Free energy of the Blume–Capel model on the body-centred cubic lattice

The infinite body-centred cubic lattice has a site at each integer (x,y,z). Bonds join sites that differ by (1,0,0), (0,1,0), (0,0,1) or (1,1,1). Each site has a spin σ = +1, 0 or −1. The Boltzmann weight has a factor (3/4)^(σᵢσⱼ) for each bond and (1/6)^(σᵢ²) for each site. Z sums these weights on a box of N sites with free boundaries. Bound p = lim (ln Z)/N, which is −βf per site.

Bounds are rounded outwards (lower ones down, upper ones up). Gaps and percentages come from the printed numbers, unless stated otherwise.

Give the states +, 0, − independent probabilities (1/8, 3/4, 1/8) on every site. By Gibbs–Bogoliubov, p is at least any state's entropy plus its mean log weight, here 0.7356 + (1/4) ln(1/6), so p ≥ 0.2876.

Order the sites by z, then y, then x, and write the weight as a product of one factor W per site, which depends on that site and on a few earlier ones, its shield. Summing over the last site turns its W into a number R(shield), and so on backwards, so each site multiplies Z by between min R and max R. Moving a positive factor from some sites in one W to their translates in another leaves p unchanged, and can make R more even. Site 0 is the origin, and its shield is the first k of 1, 2, … = (−1,0,0), (0,−1,0), (0,0,−1), (−1,−1,−1), (1,−1,0), (0,1,−1), (1,0,−1), (−1,−1,0), (−1,0,−1). Shield states are listed up to reversing all spins.

With nothing moved, only the sites that interact with site 0 matter.
W = (3/4)^(σ₀σ₁ + σ₀σ₂ + σ₀σ₃ + σ₀σ₄) · (1/6)^(σ₀²). The 41 sums run from R(++−−) = 2×0.1667 + 1 ≈ 1.333 to R(++++) = 0.0527 + 1 + 0.5267 ≈ 1.579.
Hence, rounding outwards, 1.333 ≤ e^p ≤ 1.580, and 0.287 ≤ p ≤ 0.458.

Next, arbitrary moved factors are optimized for each side separately, the lower one by a local search. The upper bound is then the Markov entropy decomposition, which replaces the entropy per site by that of a site given its shield. Gaps are relative to Δ = p + 0.0959, the gain over uniformly random states, which is 0.396 at the midpoint of the best bounds.
k | shield states | p ≥ | p ≤ | gap/Δ | time
4 | 41 | 0.287 | 0.340 | 13% | 0.2 s
5 | 122 | 0.287 | 0.324 | 9.3% | 0.3 s
6 | 365 | 0.287 | 0.321 | 8.6% | 0.6 s
7 | 1,094 | 0.290 | 0.312 | 5.6% | 2 s
8 | 3,281 | 0.291 | 0.311 | 5.1% | 5 s
9 | 9,842 | 0.292 | 0.309 | 4.3% | 20 s

Adding (1,0,−1) at k = 7 divides the gap by 1.5, while adding (0,1,−1) at k = 6 removes 8.1% of it. The table's lower bounds first beat the product state's at k = 7. The Bethe approximation, 0.2987, is not excluded by the bounds. At k = 6, the upper bound is 0.458 with nothing moved, 0.340 with one-site factors and 0.321 with pairs, as with all factors. Leaving one site that doesn't interact with site 0 out of the k = 6 shield raises the unrounded upper bound by these shares of Δ: (1,−1,0) 0.67%, (0,1,−1) 0.67%.

The local distribution that attains the k = 9 upper bound has, uncertified, ⟨σᵢσⱼ⟩ = −0.046 and ⟨σᵢ²⟩ = 0.286, against 0 and 0.250 in the product state. With the weight (1/6)^(σᵢ²) changed to w^(σᵢ²), w = 1/8 gives p ≤ 0.236 and w = 2/9 gives p ≤ 0.402. As p is convex in ln w, with slope ⟨σᵢ²⟩, chords to p ≥ 0.292 prove 0.19 ≤ ⟨σᵢ²⟩ ≤ 0.39, averaged over sites.